Ten impenetrable particles of unequal masses

Point particles of masses 1, 1, 6, 3, 1, 4, 1, 3, 1 and 6 keep that order in a hard box of length 1. H = −Σ(1/mᵢ)∂ᵢ², and ψ vanishes at every contact, so this is a billiard in a 10-simplex. Bound its ground energy E, in units of π².

Bounds are rounded outwards (lower ones down, upper ones up). Percentages come from the printed bounds.

Equal masses m are free fermions with E = 385/m, and adding mass lowers E, so 385/6 ≤ E ≤ 385.

Let s₀, …, s₁₀ be the gaps. Their product φ is positive, and its local energy Hφ/φ, whose minimum is a lower bound (Barta), is 2/(s₀s₁) + 2/(s₁s₂) + 1/(3s₂s₃) + 2/(3s₃s₄) + 2/(s₄s₅) + 1/(2s₅s₆) + 2/(s₆s₇) + 2/(3s₇s₈) + 2/(s₈s₉) + 1/(3s₉s₁₀). Apply AM–GM with the weights (8, 7, 2, 4, 8, 2, 8, 3, 8, 4)/54. The resulting monomial is least at s = (8, 15, 9, 6, 12, 10, 10, 11, 11, 12, 4)/108, so π²E ≥ 8×54³/(4⁴·6⁶·7⁷·8⁴²·9¹²·10²⁰·11²²·12³⁰·15¹⁵·24⁴)^(1/54), or E ≥ 134.2.

Dropping the kinetic energy of every (k + 1)-th particle turns it into a wall that may stand anywhere. A block between walls costs e/length², and by Hölder the blocks together cost at least (Σ∛e)³. Unequal blocks are triangles and tetrahedra, certified by finite elements. Their e and all cube roots are rounded down.

k | frozen particles | blocks' masses and e | cost
1 | 1, 3, 5, 7, 9 | (1) 1; (3) 1/3; (4) 1/4; (3) 1/3; (6) 1/6 | (1 + 0.693 + 0.629 + 0.693 + 0.550)³ ≥ 45.30
1 | 2, 4, 6, 8, 10 | (1) 1; (6) 1/6; (1) 1; (1) 1; (1) 1 | (1 + 0.550 + 1 + 1 + 1)³ ≥ 94.19
2 | 1, 4, 7, 10 | (1, 6) 2.475; (1, 4) 2.812; (3, 1) 3.111 | (1.352 + 1.411 + 1.459)³ ≥ 75.25
2 | 2, 5, 8 | (1) 1; (6, 3) 1.214; (4, 1) 2.812; (1, 6) 2.475 | (1 + 1.066 + 1.411 + 1.352)³ ≥ 112.6
2 | 3, 6, 9 | (1, 1) 5; (3, 1) 3.111; (1, 3) 3.111; (6) 1/6 | (1.709 + 1.459 + 1.459 + 0.550)³ ≥ 138.7
3 | 1, 5, 9 | (1, 6, 3) 6.416; (4, 1, 3) 6.515; (6) 1/6 | (1.858 + 1.867 + 0.550)³ ≥ 78.12
3 | 2, 6, 10 | (1) 1; (6, 3, 1) 6.090; (1, 3, 1) 10.83 | (1 + 1.826 + 2.212)³ ≥ 127.8
3 | 3, 7 | (1, 1) 5; (3, 1, 4) 6.515; (3, 1, 6) 5.925 | (1.709 + 1.867 + 1.809)³ ≥ 156.1
3 | 4, 8 | (1, 1, 6) 8.718; (1, 4, 1) 10.34; (1, 6) 2.475 | (2.058 + 2.178 + 1.352)³ ≥ 174.4

Each particle moves in k of its k + 1 rows, so E ≥ 45.30 + 94.19 ≥ 139.4, E ≥ (75.25 + 112.6 + 138.7)/2 ≥ 163.2 and E ≥ (78.12 + 127.8 + 156.1 + 174.4)/3 ≥ 178.8. From above, try Πsᵃ, with a power a for each gap.

gap | adjacent Σ1/m | a | Σ(1/m)/(2a − 1) | mean s
s₀ | 1 | 3/2 | 1/2 | 4/43 = 0.093
s₁ | 1 + 1 = 2 | 7/4 | 4/5 | 4.5/43 = 0.105
s₂ | 1 + 1/6 = 7/6 | 3/2 | 7/12 | 4/43 = 0.093
s₃ | 1/6 + 1/3 = 1/2 | 5/4 | 1/3 | 3.5/43 = 0.081
s₄ | 1/3 + 1 = 4/3 | 3/2 | 2/3 | 4/43 = 0.093
s₅ | 1 + 1/4 = 5/4 | 3/2 | 5/8 | 4/43 = 0.093
s₆ | 1/4 + 1 = 5/4 | 3/2 | 5/8 | 4/43 = 0.093
s₇ | 1 + 1/3 = 4/3 | 3/2 | 2/3 | 4/43 = 0.093
s₈ | 1/3 + 1 = 4/3 | 3/2 | 2/3 | 4/43 = 0.093
s₉ | 1 + 1/6 = 7/6 | 3/2 | 7/12 | 4/43 = 0.093
s₁₀ | 1/6 | 1 | 1/6 | 3/43 = 0.070

With Σ(2a + 1) = 43 and the fourth column's sum, Dirichlet's integral gives π²E ≤ 42×41×(373/60)/4. A polynomial factor improves on it:

degree | terms | E ≤ | excess over 178.8 | time
0 | 1 | 271.2 | 52% | 5 ms
1 | 11 | 264.0 | 48% | 5 ms
2 | 66 | 243.9 | 36% | 10 ms
3 | 286 | 237.8 | 33% | 0.1 s

So 178.8 ≤ E ≤ 237.8, where the lower bound is that of k = 3. The last trial state has the mean gaps (0.089, 0.112, 0.094, 0.073, 0.098, 0.096, 0.096, 0.098, 0.098, 0.093, 0.053).